Is the ground state in a magnetic field rotationally symmetric?

A particle in the plane has H = −∇² − BL + B²r²/4 + v, with L its angular momentum, B = 4 and v = 2r² − 2r. Let E(m) be its lowest energy with L = m. Without a field the ground state has m = 0. Prove or refute that it still has.

Bounds are rounded outwards (lower ones down, upper ones up). Differences and percentages come from the rounded numbers as printed.

For ψ = rᵐe^(imθ)f(r) with m ≥ 0, f is a radial function in 2m + 2 dimensions with V = v + B²r²/4 − mB, and E(−m) = E(m) + 2mB.

For m = 0, V = 6r² − 2r. The state ψ = e^(−a²r²/2) has ⟨rⁿ⁺²⟩/⟨rⁿ⟩ = (n + 2)/(2a²) and ⟨r⟩ = √π/(2a), and kinetic energy a². So ⟨H⟩ = a² + 6/a² − √π/a, which has a minimum near a = 1.47, and a = 3/2 gives E(0) ≤ 9/4 + 8/3 − 2√π/3 = 59/12 − 2√π/3 < 3.74.

For m = 1, V = 6r² − 2r − 4. For real W(r), integrating ‖f′ + Wf‖² by parts gives H = A†A + U, with A = d/dr + W and U = V + div W − W², where div W = W′ + 3W/r (it is enough to treat f that vanish near r = 0). As A†A ≥ 0, E(1) ≥ inf U, and a number lies under U if the difference can be written with no negative term. With W = ar, U = (6 − a²)r² − 2r + 4a − 4, and inf U is largest near a = 2.22. For W = 9r/4,
  div W = 9 and W² = 81r²/16
  U = 15r²/16 − 2r + 5
  U − 59/15 = 15r²/16 − 2r + 16/15 = (15/16)(r − 16/15)² ≥ 0
so E(1) ≥ 59/15 > 3.93.

With the same W, each further unit of m adds 2W/r − B = 1/2 to U. So the bound holds for every m ≥ 1, and the claim is true here.

Uncertified, the levels for m = 0 to 2 are 3.730, 4.060 and 4.533. The proved E(1) − E(0) ≥ 3.93 − 3.74 = 0.19 is 58% of the numerical difference.